Local energies of the spin-(1, ½) XX two-leg ladder with a field along z

Each cell n ∈ ℤ has spins aₙ and bₙ of lengths 1 and ½ (ħ = 1), and

H = Σₙ [aˣₙaˣₙ₊₁ + aʸₙaʸₙ₊₁ + bˣₙbˣₙ₊₁ + bʸₙbʸₙ₊₁ + 0.5 (aˣₙbˣₙ + aʸₙbʸₙ) − 1.5 (aᶻₙ + bᶻₙ)].

Bound the ground-state energy per cell, e, by Barta's inequality with Jastrow functions.

Bounds are rounded outwards (lower ones down, upper ones and ⟨H⟩ up). Gaps come from the printed bounds.

Turning a₁, b₂, a₃, b₄, … by π about z leaves no positive off-diagonal element. The ground state is then nonnegative, so for any ψ > 0, e is an average of the local energy Hψ/ψ per cell over configurations, and at least its minimum. For spins of length s and z component m, put ψ = φ Π √binomial(2s, s + m). A step from m to m ± 1 then contributes s ∓ m in place of a square root. A pattern lists the sites in the order a₁, b₁, a₂, … and repeats. In patterns, +, 0 and − are m = 1, 0 and −1.

For φ = 1 the local energy is −2.25 on +↑, −1.25 on +↓, −2 on 0↑, −0.5 on 0↓, −2.625 on +↑0↑, −3 on +↑−↑ and −2.5 on +↑−↓, and a search of all patterns finds nothing lower than −3.

For φ = Πₙ u^(bᶻₙ) v^((aᶻₙ)²), lowering aᶻₙ and raising aᶻₙ₊₁ multiplies φ by v^(−2aᶻₙ + 2aᶻₙ₊₁ + 2); lowering bᶻₙ and raising bᶻₙ₊₁, by 1; lowering aᶻₙ and raising bᶻₙ, by u v^(−2aᶻₙ + 1) (with the values before the move).

pattern | local energy | at u = 5/4, v = 5/4
+↑ | −2.25 | −2.2500
+↓ | −0.75 − 0.5uv⁻¹ | −1.2500
0↑ | −0.75 − 0.25u⁻¹v − v² | −2.5625
0↓ | 0.75 − v² − 0.25uv | −1.2031
+↑0↑ | −2.5 − 0.125u⁻¹v | −2.6250
+↑−↑ | −0.75 − 0.25u⁻¹v⁻¹ − 2v⁻² | −2.1900
+↓0↑ | −2.25 − 0.125u⁻¹v − 0.25uv⁻¹ | −2.6250
+↓−↑ | −0.5 − 0.25(u⁻¹v⁻¹ + uv⁻¹) − 2v⁻² | −2.1900

Each piece of the local energy depends on at most three consecutive spins, so a configuration is a path through overlapping words, and the lowest is a cycle. The table shows a few, including the lowest from a search of them all, the pattern +↑0↑, so e ≥ −2.625.

A matrix-product state of bond dimension 32 gives e ≤ −2.409. Each row below optimizes one factor for every product of z components of its type, but for the conserved total, whose factor affects only ⟨H⟩ and is tuned for that. Distances count places in the order above. The factors printed above were simplified, so a row of the same type can do better. A gap is the distance to −2.409 as a fraction of |e| ≈ 2.409.

products | factors | e ≥ | gap | some lowest patterns | ⟨H⟩ in ψ | time without ⟨H⟩
one site | 2 | −2.625 | 9.0% | +↑0↑, +↑−↑, +↓0↑ | −2.343 | 0.01 s
pairs, distance ≤ 1 | 4 | −2.584 | 7.3% | +↑0↑, +↑0↓, +↓0↑ | −2.358 | 0.01 s
pairs, distance ≤ 2 | 6 | −2.474 | 2.7% | +↑+↑0↑, +↑+↑0↓, +↑+↑−↑ | −2.378 | 0.03 s
pairs, distance ≤ 3 | 8 | −2.472 | 2.6% | +↑+↑0↑, +↑+↑0↓, +↑+↓0↑ | −2.376 | 0.07 s
pairs, distance ≤ 4 | 10 | −2.449 | 1.7% | +↑0↑, +↑+↑0↑0↑, +↑+↓+↑0↑0↑ | −2.389 | 0.6 s
degree ≤ 4, distance ≤ 1 | 6 | −2.584 | 7.3% | +↑0↑, +↑0↓, +↑−↓ | −2.359 | 0.05 s
degree ≤ 4, distance ≤ 2 | 16 | −2.474 | 2.7% | +↑+↑0↑, +↑+↑0↓, +↑+↑−↑ | −2.379 | 0.2 s

So local energies and that state give −2.449 ≤ e ≤ −2.409. The lower bound comes from the optimized factors of the row “pairs, distance ≤ 4”, by a separate certificate that is not printed. For comparison, locally translation-invariant density matrices on seven spins give e ≥ −2.448 (1 s). Altogether, with those density matrices, −2.448 ≤ e ≤ −2.409.